Stability against breakup of a negative biexciton with hole mass 1 and electron mass 20 in a plane

Five point charges move in a continuous plane, with H = Σ pᵢ²/2mᵢ + Σᵢ<ⱼ qᵢqⱼ/rᵢⱼ and ħ = 1. Particles 1 to 5 have charges −1, −1, −1, +1, +1 and masses 20, 20, 20, 1, 1. E is the bottom of the spectrum, at zero total momentum. No exclusion principle is imposed, as if identical particles were bosons or all had different internal states. Labels such as 14 name groups of particles. Is there a bound state, and by how much?

All bounds are rounded outwards (lower ones down, upper ones up). Percentages come from the printed numbers and, except the first trial function's, are rounded down.

By the HVZ theorem the continuum starts at the lowest breakup into two fragments. A trial energy proves binding only against lower bounds on those. A fragment with no attraction counts as 0, and a pair with attraction −g/r and ν = 1/mᵢ + 1/mⱼ has −2g²/ν. Triples are bounded below by a verified local energy (Barta) or by their pairs, and quadruples by a splitting into triples. Upper bounds come from Gaussians or from their own breakups. Rounded outwards:
14, 15, 24, 25, 34, 35: g = 1, ν = 1.05, energy [−1.9048, −1.9047]
124, 125, 134, 135, 234, 235: [−2.4006, −2.3896], at least 25% below its pair 14
145, 245, 345: [−2.1427, −2.1292], at least 11% below its pair 14
1234, 1235: [−3.4881, −2.3896]
1245, 1345, 2345: [−5.7499, −4.5582]

The breakups, up to symmetry, are:
fragments | their charges | energy
1245 + 3 | 0, −1 | [−5.7499, −4.5582]
124 + 35 | −1, 0 | [−4.3054, −4.2943]
1234 + 5 | −2, +1 | [−3.4881, −2.3896]
145 + 23 | +1, −2 | [−2.1427, −2.1292]
123 + 45 | −3, +2 | 0
The lowest is 1245 + 3.

A first trial function is exp(−Σ aᵢⱼrᵢⱼ²), with a₁₄ = a₁₅ = a₂₄ = a₂₅ = a₃₄ = a₃₅ = 0.39 and the rest zero. Its kinetic energy is Σaν ≈ (6 × 0.39 × 1.05) ≈ 2.46. Each ⟨1/r⟩ is √(2π/Ω), where Ω is the pair's resistance in a network of conductances aᵢⱼ: Ω₁₂ = Ω₁₃ = Ω₂₃ = 2.564, Ω₁₄ = Ω₁₅ = Ω₂₄ = Ω₂₅ = Ω₃₄ = Ω₃₅ = 1.709, Ω₄₅ = 1.709. The potential energy is 3 × 1.565 − 6 × 1.917 + 1.917 ≈ −4.89. The total, about −2.43, is 58% short of −5.7499.

Sums of such Gaussians, symmetrized and with every aᵢⱼ locally optimized as a random search adds terms, under a growing cap on their widths, give in ball arithmetic the upper bounds U. Margins are relative, and rounded down.
Gaussians | U | margin below −5.7499 | below −4.5582 (no proof) | seconds
1 | −3.93 | −31.7% | −13.8% | 0.04
4 | −5.00 | −13.1% | 9.69% | 0.1
12 | −5.32 | −7.48% | 16.7% | 0.9
35 | −5.3903 | −6.26% | 18.2% | 2.9
100 | −5.4006 | −6.08% | 18.4% | 11
300 | −5.4017 | −6.06% | 18.5% | 72

The best U is 0.84 below the fragments' own upper bound, but two upper bounds prove nothing. Binding stays unproved until 1245 + 3 can be shown to lie above −5.4017. A separate splitting of H into triples gives E ≥ −8.924, so the binding energy is at most 4.37.

In the last trial state (⟨1/r⟩ is rounded so as to raise the energy, and ⟨r⟩ is uncertified):
pairs | qᵢqⱼ | ⟨1/r⟩ | ⟨r⟩ | ⟨r⟩ of the pair alone
12, 13, 23 | +1 | 1.7427 | 0.700 | –
14, 15, 24, 25, 34, 35 | −1 | 3.0109 | 0.616 | 0.525
45 | +1 | 2.0343 | 0.759 | –